Is the CCSD density matrix that of any state? HBeBH₂ with B–H at 2.4 Å, (8e, 11o)

The model geometry is planar C2v, with these bond lengths in Å: Be–B 1.89; Be–H1 1.35; B–H2, B–H3 1.21. Angles: B–Be–H1 180°, H2–B–Be 123°. From there B–H2 and B–H3 are set to 2.4 Å, the pieces moving rigidly. H is the Coulomb Hamiltonian of 8 electrons in the 11 natural orbitals of a ¹A₁ CASSCF/def2-SVP solution, with 2 inner orbitals (2 a₁) kept full. This finite model is defined by its integrals in double precision, and its lower bounds say nothing about the continuum.

Orbitals (C2v labels; main atomic weights; outer means beyond the valence shells):
1 (a₁): σ(Be–H1); H1 1s 67%, Be 2s 26%
2 (a₁): σ(Be–B); B 2s 63%, B 2p 14%
3 (a₁): σ(B–H); H2/H3 1s 45%, B 2p 40%
4 (b₂): σ(B–H); H2/H3 1s 59%, B 2p 38%
5 (a₁): σ*(B–H); H2/H3 1s 54%, B 2p 29%
6 (b₂): σ*(B–H); B 2p 56%, H2/H3 1s 40%
7 (b₁): B 2pπ
8 (a₁): σ*(Be–B, Be–H1); Be 2s 55%, H1 1s 25%
9 (b₂): Be 2p
10 (a₁): σ*(Be–B, Be–H1); Be 2p 82%
11 (b₁): partly outer

The determinant Φ with occupations |22220000000⟩ lies at −40.6424 hartree. E is H's lowest singlet eigenvalue, in millihartree (mEh) from there, and −E will be called the correlation energy. Which positivity conditions do the CCSD moments break, and does that take the CCSD energy below E?

Energy bounds are rounded outwards (lower ones down, upper ones up), and the Hartree–Fock, MP2, CCSD and CCSD(T) energies towards E. The bounds' gaps, and the percentages that follow, come from the printed numbers.

⟨H⟩ is linear in the one- and two-electron density matrices (the moments), so its minimum under conditions that every state obeys is a lower bound, here certified in interval arithmetic. The minimizing moments are called the optimum. With annihilators a, occupations n = a†a and their total N, ⟨B†B⟩ ≥ 0 for any linear combination B of monomials aa (D), a†a† (Q) or a†a (G). For aaa (T1) or a†aa (T2), the three-electron terms cancel in ⟨B†B + BB†⟩ ≥ 0. The moments are spin-invariant, and obey the sum rules ⟨X(N − 8)⟩ = ⟨XS_z⟩ = 0 for X = 1 or a†a.

Full CI (8,538 ¹A₁ functions) gives a state Ψ with the leading weights |22220000000⟩ 0.703, |22111100000⟩ 0.107, |22022000000⟩ 0.046, |22202000000⟩ 0.038, |22200200000⟩ 0.033, |22002200000⟩ 0.016. Ψ proves E ≤ −176.015 and is numerically exact, so a lower bound's gap to that is its own slack. MP2, CCSD (iterated from the CISD amplitudes) and CCSD(T) are floating-point values for the same H, on the restricted Hartree–Fock solution that Φ relaxes to. Its HOMO–LUMO gap is 0.36 hartree. In mEh from Φ, it lies at −0.932, MP2 at −100.884, CCSD at −170.473 and CCSD(T) at −174.632.

The CCSD moments are symmetrized matrix elements between its left (Λ) and right states. They obey the sum rules and give its energy, but since the two states differ, squares need not be positive. Like the optima, they are uncertified. In this selection, n with no arrow counts both spins, and S is an orbital's spin.
rounded mean of | Ψ | CCSD | DQG+T1+T2 | DQG
n₁ | 1.979 | 1.980 | 1.979 | 1.972
n₂ | 1.947 | 1.952 | 1.943 | 1.921
n₃ | 1.727 | 1.731 | 1.724 | 1.702
n₄ | 1.693 | 1.727 | 1.686 | 1.649
n₅ | 0.331 | 0.302 | 0.336 | 0.349
n₆ | 0.238 | 0.235 | 0.243 | 0.254
n₇ | 0.032 | 0.027 | 0.036 | 0.072
n₈ | 0.024 | 0.022 | 0.025 | 0.032
n₉ | 0.012 | 0.010 | 0.013 | 0.026
n₁₀ | 0.011 | 0.010 | 0.012 | 0.014
n₁₁ | 0.006 | 0.004 | 0.006 | 0.009
a†₅↑a†₅↓a₃↓a₃↑ | −0.210 | −0.215 | −0.213 | −0.244
a†₆↑a†₆↓a₄↓a₄↑ | −0.186 | −0.188 | −0.189 | −0.206
a†₅↑a†₅↓a₄↓a₄↑ | −0.179 | −0.156 | −0.174 | −0.183
S₃·S₄ | −0.083 | −0.094 | −0.083 | −0.080
S₅·S₆ | −0.083 | −0.094 | −0.083 | −0.082

An eigenvalue is the least value of a condition's mean square over B with coefficients of norm 1. For the CCSD moments:
condition | eigenvalue | its operator B
D | −0.0026 | 0.94 a₆↓a₆↑ − 0.19 a₅↓a₅↑ + 0.18 a₄↓a₄↑ − 0.14 a₇↓a₇↑ + …
Q | −0.0018 | 0.91 a†₃↑a†₃↓ − 0.34 a†₄↑a†₄↓ + 0.18 a†₅↑a†₅↓ − 0.13 a†₂↑a†₂↓ + …
G | −0.0031 | 0.68 a†₃↑a₆↑ + 0.68 a†₃↓a₆↓ + 0.16 a†₅↑a₄↑ + 0.16 a†₅↓a₄↓ + …
T1 | −0.0017 | 0.91 a₁₁↑a₃↓a₃↑ + 0.21 a₁₁↑a₅↓a₅↑ − 0.19 a₇↑a₃↓a₃↑ − 0.19 a₁₁↑a₄↓a₄↑ − 0.14 a₁₁↑a₂↓a₂↑ + …
T2 | −0.0081 | 0.42 n₆↓a₅↑ + 0.36 n₅↓a₅↑ + 0.27 a†₅↓a₃↓a₃↑ + 0.26 a†₄↓a₆↑a₃↓ + 0.24 a†₄↑a₆↑a₃↑ + …

CCSD violates D, for example on orbitals 3, 4 [σ(B–H)] and 6 [σ*(B–H)]. Take B₁ = a₃↓a₃↑, B₂ = a₄↓a₄↑ and B₃ = a₆↓a₆↑.
rounded mean of | Ψ | CCSD
B₁†B₁ = n₃↑n₃↓ | 0.8020 | 0.7982
B₂†B₂ = n₄↑n₄↓ | 0.7863 | 0.7976
B₃†B₃ = n₆↑n₆↓ | 0.0601 | 0.0524
B₁†B₂ = a†₃↑a†₃↓a₄↓a₄↑ | 0.0569 | 0.0624
B₁†B₃ = a†₃↑a†₃↓a₆↓a₆↑ | −0.0921 | −0.1036
B₂†B₃ = a†₄↑a†₄↓a₆↓a₆↑ | −0.1858 | −0.1877
For B = B₁ + 2B₂ + 8B₃, the last column gives ⟨B†B⟩ = 0.7982 + 4×0.7976 + 64×0.0524 + 4×0.0624 − 16×0.1036 − 32×0.1877 = −0.0722, against 0.6020 in Ψ.

CCSD violates Q, for example on orbitals 3, 4 [σ(B–H)] and 5 [σ*(B–H)]. Take B₁ = a†₅↑a†₅↓, B₂ = a†₄↑a†₄↓ and B₃ = a†₃↑a†₃↓.
rounded mean of | Ψ | CCSD
B₁†B₁ = (1−n₅↑)(1−n₅↓) = 1 − n₅↑ − n₅↓ + n₅↑n₅↓ | 0.7742 | 0.7833
B₂†B₂ = (1−n₄↑)(1−n₄↓) = 1 − n₄↑ − n₄↓ + n₄↑n₄↓ | 0.0933 | 0.0701
B₃†B₃ = (1−n₃↑)(1−n₃↓) = 1 − n₃↑ − n₃↓ + n₃↑n₃↓ | 0.0748 | 0.0674
B₁†B₂ = a₅↓a₅↑a†₄↑a†₄↓ = a†₄↑a†₄↓a₅↓a₅↑ | −0.1794 | −0.1561
B₁†B₃ = a₅↓a₅↑a†₃↑a†₃↓ = a†₃↑a†₃↓a₅↓a₅↑ | −0.2097 | −0.2149
B₂†B₃ = a₄↓a₄↑a†₃↑a†₃↓ = a†₃↑a†₃↓a₄↓a₄↑ | 0.0569 | 0.0624
For B = B₁ − 2B₂ + 5B₃, the last column gives ⟨B†B⟩ = 0.7833 + 4×0.0701 + 25×0.0674 + 4×0.1561 − 10×0.2149 − 20×0.0624 = −0.0239, against 0.5000 in Ψ.

CCSD violates G, for example on orbitals 3, 4 [σ(B–H)] and 5, 6 [σ*(B–H)]. Take B₁ = a†₆↓a₃↓, B₂ = a†₅↓a₄↓ and B₃ = a†₃↑a₆↑.
rounded mean of | Ψ | CCSD
B₁†B₁ = n₃↓(1−n₆↓) = n₃↓ − n₃↓n₆↓ | 0.7992 | 0.7942
B₂†B₂ = n₄↓(1−n₅↓) = n₄↓ − n₄↓n₅↓ | 0.7691 | 0.7779
B₃†B₃ = (1−n₃↑)n₆↑ = n₆↑ − n₃↑n₆↑ | 0.0548 | 0.0465
B₁†B₂ = a†₃↓a₆↓a†₅↓a₄↓ = −a†₃↓a†₅↓a₆↓a₄↓ | 0.0473 | 0.0528
B₁†B₃ = a†₃↓a₆↓a†₃↑a₆↑ = a†₃↑a†₃↓a₆↓a₆↑ | −0.0921 | −0.1036
B₂†B₃ = a†₄↓a₅↓a†₃↑a₆↑ = −a†₃↑a†₄↓a₆↑a₅↓ | −0.1670 | −0.1715
For B = B₁ + 2B₂ + 9B₃, the last column gives ⟨B†B⟩ = 0.7942 + 4×0.7779 + 81×0.0465 + 4×0.0528 − 18×0.1036 − 36×0.1715 = −0.1553, against 0.8338 in Ψ.

CCSD violates T1, for example on orbitals 3 [σ(B–H)], 5, 6 [σ*(B–H)] and 11 [partly outer]. Take B₁ = a₁₁↑a₆↓a₆↑, B₂ = a₁₁↑a₅↓a₅↑ and B₃ = a₁₁↑a₃↓a₃↑ (braces are anticommutators).
rounded mean of | Ψ | CCSD
{B₁†, B₁} = n₆↑n₆↓n₁₁↑ + (1−n₆↑)(1−n₆↓)(1−n₁₁↑) = 1 − n₆↑ − n₆↓ − n₁₁↑ + n₆↑n₆↓ + n₆↑n₁₁↑ + n₆↓n₁₁↑ | 0.8196 | 0.8152
{B₂†, B₂} = n₅↑n₅↓n₁₁↑ + (1−n₅↑)(1−n₅↓)(1−n₁₁↑) | 0.7722 | 0.7815
{B₃†, B₃} = n₃↑n₃↓n₁₁↑ + (1−n₃↑)(1−n₃↓)(1−n₁₁↑) | 0.0746 | 0.0678
{B₁†, B₂} = [n₁₁↑ + (1−n₁₁↑)]a†₆↑a†₆↓a₅↓a₅↑ = a†₆↑a†₆↓a₅↓a₅↑ | 0.0531 | 0.0604
{B₁†, B₃} = [n₁₁↑ + (1−n₁₁↑)]a†₆↑a†₆↓a₃↓a₃↑ = a†₆↑a†₆↓a₃↓a₃↑ | −0.0921 | −0.1036
{B₂†, B₃} = [n₁₁↑ + (1−n₁₁↑)]a†₅↑a†₅↓a₃↓a₃↑ = a†₅↑a†₅↓a₃↓a₃↑ | −0.2097 | −0.2149
For B = B₁ + 3B₂ + 11B₃, the last column gives ⟨B†B + BB†⟩ = 0.8152 + 9×0.7815 + 121×0.0678 + 6×0.0604 − 22×0.1036 − 66×0.2149 = −0.0477, against 1.2482 in Ψ.

CCSD violates T2, for example on orbitals 3, 4 [σ(B–H)], 5, 6 [σ*(B–H)] and 11 [partly outer]. Take B₁ = a†₃↓a₁₁↑a₆↓, B₂ = a†₄↓a₁₁↑a₅↓ and B₃ = a†₆↑a₁₁↑a₃↑.
rounded mean of | Ψ | CCSD
{B₁†, B₁} = (1−n₃↓)n₆↓n₁₁↑ + n₃↓(1−n₆↓)(1−n₁₁↑) = n₃↓ − n₃↓n₆↓ − n₃↓n₁₁↑ + n₆↓n₁₁↑ | 0.7978 | 0.7927
{B₂†, B₂} = (1−n₄↓)n₅↓n₁₁↑ + n₄↓(1−n₅↓)(1−n₁₁↑) | 0.7673 | 0.7760
{B₃†, B₃} = n₃↑(1−n₆↑)n₁₁↑ + (1−n₃↑)n₆↑(1−n₁₁↑) | 0.0554 | 0.0472
{B₁†, B₂} = −[n₁₁↑ + (1−n₁₁↑)]a†₄↓a†₆↓a₅↓a₃↓ = −a†₄↓a†₆↓a₅↓a₃↓ | 0.0473 | 0.0528
{B₁†, B₃} = [n₁₁↑ + (1−n₁₁↑)]a†₆↑a†₆↓a₃↓a₃↑ = a†₆↑a†₆↓a₃↓a₃↑ | −0.0921 | −0.1036
{B₂†, B₃} = −[n₁₁↑ + (1−n₁₁↑)]a†₅↓a†₆↑a₄↓a₃↑ = −a†₅↓a†₆↑a₄↓a₃↑ | −0.1670 | −0.1715
For B = B₁ + 2B₂ + 9B₃, the last column gives ⟨B†B + BB†⟩ = 0.7927 + 4×0.7760 + 81×0.0472 + 4×0.0528 − 18×0.1036 − 36×0.1715 = −0.1077, against 0.8738 in Ψ.

The lower bounds L are:
conditions | L | gap over −E | seconds
DQ | −1149.159 | 553% | 0.9
DQG | −200.776 | 14% | 1.2
DQG+T1 | −192.614 | 9.4% | 3.2
DQG+T1+T2 | −177.515 | 0.85% | 35
Each comes with an identity ⟨H⟩ − L = a sum of squares, which holds for any moments that obey the sum rules. Split by condition, the certificates found give, in mEh:
certificate | moments | D | Q | G | T1 | T2 | rounding | ⟨H⟩ − L
DQ | Ψ | 916.923 | 56.221 | – | – | – | 0.000 | 973.144
DQ | CCSD | 924.688 | 53.999 | – | – | – | −0.001 | 978.686
DQG | Ψ | 5.609 | 1.751 | 17.400 | – | – | 0.001 | 24.761
DQG | CCSD | 6.233 | 1.901 | 22.169 | – | – | 0.000 | 30.303
DQG+T1 | Ψ | 3.168 | 0.000 | 7.578 | 5.852 | – | 0.001 | 16.599
DQG+T1 | CCSD | 3.790 | 0.000 | 11.485 | 6.865 | – | 0.001 | 22.141
DQG+T1+T2 | Ψ | 0.061 | 0.074 | 0.177 | 0.079 | 1.108 | 0.001 | 1.500
DQG+T1+T2 | CCSD | 0.407 | 0.440 | 0.878 | 0.189 | 5.127 | 0.001 | 7.042

CCSD is at least 5.542 mEh above E (about 3.1% of −E), although no state has its moments. CCSD(T) is at least 1.383 mEh above E (about 0.79% of −E). MP2 is at least 75.131 mEh above E (about 43% of −E).